The Hartree–Fock weight in triplet BAs, from energy moments

BAs has a bond of 1.85 Å, with z pointing from B to As. Ĥ is the Coulomb Hamiltonian of 8 electrons (30 more are frozen) in 8 orbitals: 7σ² 8σ² 4π³ 9σ¹ of Hartree–Fock (ROHF) in cc-pVTZ, and the 3 virtual combinations closest to the STO-3G space. Its rounded integrals define a finite-basis problem, not the continuum one. Energies are in mEh, with totals counted from E(ROHF) = −2258.809 Eh. The spin-averaged Fock levels are 7σ −795 (69% on As), 8σ −474 (71% on As), 4π −320/−186, 9σ −190 (90% on B), 5π 177/190 and 10σ 509 (51% on As). Percentages are uncertified weights of orbitals on atoms and, below, of vectors in excitations i → a of the ROHF determinant (only the largest are listed).

ψ is the lowest of 592 ³B₂ states (in C₂v), with energy E₀. Bound w = |⟨Φ|ψ⟩|², for the ROHF determinant Φ, from its Lanczos coefficients a_k (diagonal) and b_k, which encode its energy moments, and a sharp floor under the second level. Bounds are rounded outwards. Widths are taken from the printed bounds; other table entries, intermediate steps and diagnostics use unrounded values.

As exceptions, (V/D)², the share of the variance and the share of the slack come from the printed numbers.

The second ³B₂ level (56% 4π → 5π), rounded down, is β = 105. A verified Cholesky factorization of Ĥ − β plus a rank-one term proves that only ψ lies below it (this step needs the whole matrix, and is not timed below). So w is Φ's whole weight below 105. These are the heaviest excitations in ψ, each with the norm V and mean energy D of its part of ĤΦ, and the first-order weight (V/D)² (all uncertified):
excitation | coupling V | energy D | (V/D)² | weight in ψ
4π² → 5π² | 121 | 714 | 0.029 | 0.025
4π → 5π | 17 | 206 | 0.0068 | 0.013
8σ 4π → 9σ 5π | 61 | 747 | 0.0067 | 0.0091
8σ 4π → 5π 10σ | 112 | 1161 | 0.0093 | 0.0074
8σ² → 5π² | 59 | 918 | 0.0041 | 0.0039

Their V² make up 53% of the variance, b₁² = 256.27². With a₁ = 0, Cantelli's inequality gives w ≥ 105²/(105² + 256.27²) ≈ 0.143. Next, a₂ = 1185.92, so the Ritz values are 592.96 ∓ √(592.96² + 256.27²) = −53.01 and 1238.93. As E₀ is below the first, averaging (Ĥ − 1238.93)² in Φ gives w ≤ (256.27² + 1238.93²)/1291.94² ≈ 0.959 (Gauss). For the other side, the pivots of the Lanczos matrix minus β start from d₁ = −105, with d₂ = 1185.92 − 105 + 256.27²/105 = 1706.4. Closing the chain with a* = β + b₂²/d₂ = 105 + 568.84²/1706.4 = 294.6 makes β an eigenvalue, with the levels −123, 105 and 1498.5 (Gauss–Radau) and the lowest eigenvector (1, −0.4799, 0.6536). No spectrum with these moments has less weight below β (Chebyshev–Markov–Stieltjes), so w ≥ 1/(1 + 0.4799² + 0.6536²) ≈ 0.603.

Repeating this for 10 steps (2 ms to find a_k and b_k), the lowest levels also enclose E₀ (Lehmann, Ritz). The last column uses the uncertified w = 0.91296:
k | a_k | b_k | d_k | a* | E₀ ≥ | E₀ ≤ | w ≥ | w ≤ | width/(1 − w)
1 | 0 | 256 | −105 | −520 | −625.5 | 0 | 0.143 | 1 | 9.8
2 | 1186 | 569 | 1706 | 295 | −123.0 | −53.0 | 0.603 | 0.959 | 4.1
3 | 1753 | 942 | 1458 | 714 | −80.7 | −61.4 | 0.800 | 0.941 | 1.6
4 | 2226 | 1201 | 1512 | 1059 | −71.5 | −64.1 | 0.865 | 0.931 | 0.76
5 | 2496 | 1199 | 1437 | 1105 | −68.6 | −65.4 | 0.891 | 0.925 | 0.39
6 | 2344 | 1157 | 1240 | 1185 | −67.6 | −66.1 | 0.902 | 0.920 | 0.21
7 | 2534 | 1232 | 1349 | 1231 | −67.11 | −66.45 | 0.9071 | 0.9164 | 0.11
8 | 2831 | 1425 | 1600 | 1374 | −66.91 | −66.59 | 0.9098 | 0.9148 | 0.057
9 | 3034 | 1315 | 1660 | 1147 | −66.81 | −66.66 | 0.9115 | 0.9140 | 0.029
10 | 2429 | 1104 | 1282 | 1056 | −66.755 | −66.695 | 0.9123 | 0.9135 | 0.014

At k = 3, 80% of the slack is in the lower bound, whose spectrum puts 0.16 at 105. The true second level has 0.00064, and the heaviest excited levels have 0.0056 at 171 (73% 4π → 5π), 0.016 at 249 (56% 4π → 5π) and 0.0074 at 532 (39% 4π² → 5π²), uncertified. Lowering β to 19 or −32 would leave w ≥ 0.557 or 0.140. Knowing E₀ = −66.72 would give Eckart's w ≥ 105/171.72 ≈ 0.611, and Gordon's w ≤ 1/(1 + (66.72/256.27)²) ≈ 0.937, and then [0.864, 0.924] at k = 2, [0.897, 0.919] at k = 3 and [0.9064, 0.9154] at k = 4.

Varying B–As, with new orbitals each time:
B–As | b₁ | a₂ | b₂ | β | w ≥ (Cantelli) | w at k = 2 | w later | heaviest excitation
1.60 Å | 254 | 1359 | 605 | 143 | 0.240 | [0.712, 0.969] | [0.9334, 0.9383] at k = 7 | 2.1% 4π² → 5π²
1.85 Å | 256 | 1186 | 569 | 105 | 0.143 | [0.603, 0.959] | [0.9098, 0.9148] at k = 8 | 2.5% 4π² → 5π²
2.20 Å | 240 | 937 | 515 | 43 | 0.031 | [0.359, 0.946] | [0.8557, 0.8600] at k = 11 | 3.3% 4π → 5π
2.50 Å | 213 | 777 | 416 | 19 | 0.007 | [0.280, 0.939] | [0.7983, 0.8026] at k = 13 | 5.9% 4π → 5π
3.00 Å | 181 | 693 | 254 | −21 | none | [0.094, 0.944] | [0.6255, 0.6295] at k = 20 | 17% 4π 9σ → 10σ 5π

So w falls at each step from 1.60 Å to 3.00 Å.